Ground-state conditions on ⟨ZZ⟩ for the transverse-field Ising ferromagnet on the bilayer square lattice, J = (−1, −0.6), h = 6

Spins 1/2 with Pauli matrices X, Y, Z sit on the infinite bilayer square lattice. Its 2D cell has two sites (A1, A2), and A1(1,0) is A1 shifted by (1,0) cells. Each cell's five bonds form two symmetry classes:
class 1, J₁ = −1: A1–A1(1,0), A1–A1(0,1), A2–A2(1,0), A2–A2(0,1) (in a layer, making separate nets)
class 2, J₂ = −0.6: A1–A2 (rungs, making dimers)
H = Σ J ZᵢZⱼ − h Σ Xᵢ counts each bond once, with h = 6. Bound z₁, the mean of ⟨ZZ⟩ over the class-1 bonds, from both sides, for every periodic state that has the least energy per site, e.

Bounds and ranges are rounded outwards (lower ends down, upper ends up). Widths and percentages come from the printed numbers.

Let z₁, z₂ be the means of ⟨ZZ⟩ over each class and x that of ⟨X⟩ over the sites. Then e = −2z₁ − 0.3 z₂ − 6x. A ground state is stationary, ⟨[H, O]⟩ = 0 for any local O. It is also stable, ⟨P†[H, P]⟩ ≥ 0, as no local operator P can lower its energy (Bratteli–Kishimoto–Robinson). Both conditions are linear in the state, so they survive averaging over symmetries.

Call A1 site 0 and its neighbours A1(1,0), A1(−1,0), A1(0,1), A1(0,−1), A2 sites 1 to 5. Then
  [H, Z₀]/2i = 6Y₀
  [H, Y₀]/2i = −6Z₀ + X₀Z₁ + X₀Z₂ + X₀Z₃ + X₀Z₄ + 0.6 X₀Z₅
For P = aZ₀ + ibY₀, stability reads a²(6x) + 2ab(6) + b²(6x + 4z₁ + 0.6 z₂) ≥ 0 for all real a and b. So x > 0 and, since |⟨ZZ⟩| ≤ 1, the determinant gives 6x² + 4.6 x ≥ 6. That alone proves x ≥ 0.687.
Stationarity of Y₀Z₁, with equivalent strings merged, is
  x + 6⟨Y₀Y₁⟩ − 6z₁ + ⟨X₀Z₁Z₂⟩ + 2⟨X₀Z₁Z₃⟩ + 0.6 ⟨X₀Z₁Z₅⟩ = 0.

Any state bounds e from above. These repeat a unit along the given cell vectors, perhaps with commuting or disjoint gates on top, so that interval arithmetic can evaluate them on the infinite lattice.
optimized unit | repeated by | e ≤
two unentangled spins | (1,0) (0,1) | −6 + 10⁻⁶
two spins with 5 commuting gates exp(−iθSᶻSᶻ), one a bond, in local axes | (1,0) (0,1) | −6.0891
two 12-site clusters | (3,0) (0,4) | −6.0601
one 16-site cluster joined by four 4-site gates | (2,−2) (1,3) | −6.0864

The matrix ⟨P†Q⟩ over any list of operators is positive semidefinite in every state. A ground state averaged over symmetries keeps its energy, so entries can be equated under translations and 16 point operations, and many vanish or coincide by spin symmetries and time reversal. Optimizing over the remaining entries, or moments, is a semidefinite program, whose dual certificate is verified in interval arithmetic. The list is centred on A1, with 1 included, and reach is the sum of an operator's sites' distances from the centre, in bonds. This positivity uses X, Y, Z to reach 3 (114); H's own bond strings to reach 5 (65); other Pauli strings on bonds to reach 1 (40); products of spins two steps apart to reach 2 (198). Stability uses X, Y, Z to reach 2 (54); bond strings to reach 1 (45). The equations come from those short products O of two listed operators whose commutator needs no new moment. Each row minimizes and maximizes z₁, and also e where no trial energy is assumed.
row | constraints | moments | equations | z₁ | width, of the possible 2 | e | seconds for z₁
1 | positivity, and e at most the unentangled state's | 1224 | 0 | −0.004 to 0.212 | 11% | ≥ −6.0944 | 4
2 | positivity, and e at most the best trial state's | 1224 | 0 | 0.067 to 0.115 | 2.4% | ≥ −6.0944 | 5
3 | positivity and stationarity, with no trial state | 1224 | 21 | −0.580 to 0.580 | 58% | −6.0944 to 6.0944 | 3
4 | row 3, and stability for P on one site | 1224 | 21 | 0.076 to 0.131 | 2.8% | −6.0944 to −6.0023 | 5
5 | row 3, and stability for sums of one-site operators | 1236 | 26 | 0.087 to 0.093 | 0.30% | −6.0944 to −6.0893 | 5
6 | row 5, with bond strings in those sums | 1392 | 68 | 0.088 to 0.091 | 0.15% | −6.0944 to −6.0937 | 8
7 | row 6 without stationarity | 1392 | 0 | 0.087 to 0.093 | 0.30% | −6.0944 to −6.0937 | 9
8 | row 6, and e at most the best trial state's | 1392 | 68 | 0.088 to 0.091 | 0.15% | ≥ −6.0944 | 7
9 | row 8 with longer lists | 3239 | 269 | 0.089 to 0.090 | 0.050% | ≥ −6.0943 | 58

Row 9 takes three-spin products to reach 2 (270) for positivity and X, Y, Z to reach 4 (198) for stability. The trial energy alone (row 2) leaves a window of 0.048, stability and stationarity alone (row 6) leave 0.003, and together (row 8) they leave 0.003. With no wavefunction at all, the conditions prove e ≤ −6.0937, which beats every trial state here.

The rows' certificates aren't printed. Row 9 gives the best lower bound on e, and row 6 the best upper one. So −6.0943 ≤ e ≤ −6.0937. Quantum Monte Carlo on 968 sites at temperature 1/10 gives an uncertified −6.0944 ± 0.0017, which is 0.0001 below the lower bound, but within its error of it.
The result is 0.089 ≤ z₁ ≤ 0.090, from row 9. The unentangled state has 0.000, which is ruled out, and the best trial state has 0.080, which is ruled out. Row 8 also bounds other symmetry-averaged means:
mean | proved range
z₂ | 0.055 to 0.058
x | 0.982 to 0.984
ZZ on A1–A1(1,1) (2 steps apart) | 0.022 to 0.026
ZZ on A1–A2(1,0) (2 steps apart) | 0.014 to 0.018
ZZ on A1–A2(1,1) (3 steps apart) | 0.003 to 0.011
ZZ on A1–A1(2,1) (3 steps apart) | 0.002 to 0.010

At other fields, row 6 needs no trial state to give:
h | z₁ | e | width of e's range, relative to its lower end
2 | 0.262 to 0.805 | −2.7435 to −2.2556 | 18%
4 | 0.141 to 0.215 | −4.1566 to −4.1430 | 0.33%
8 | 0.064 to 0.065 | −8.0695 to −8.0693 | 0.0025%
10 | 0.051 to 0.052 | −10.0553 to −10.0550 | 0.0030%
14 | 0.036 to 0.037 | −14.0392 to −14.0391 | 0.00071%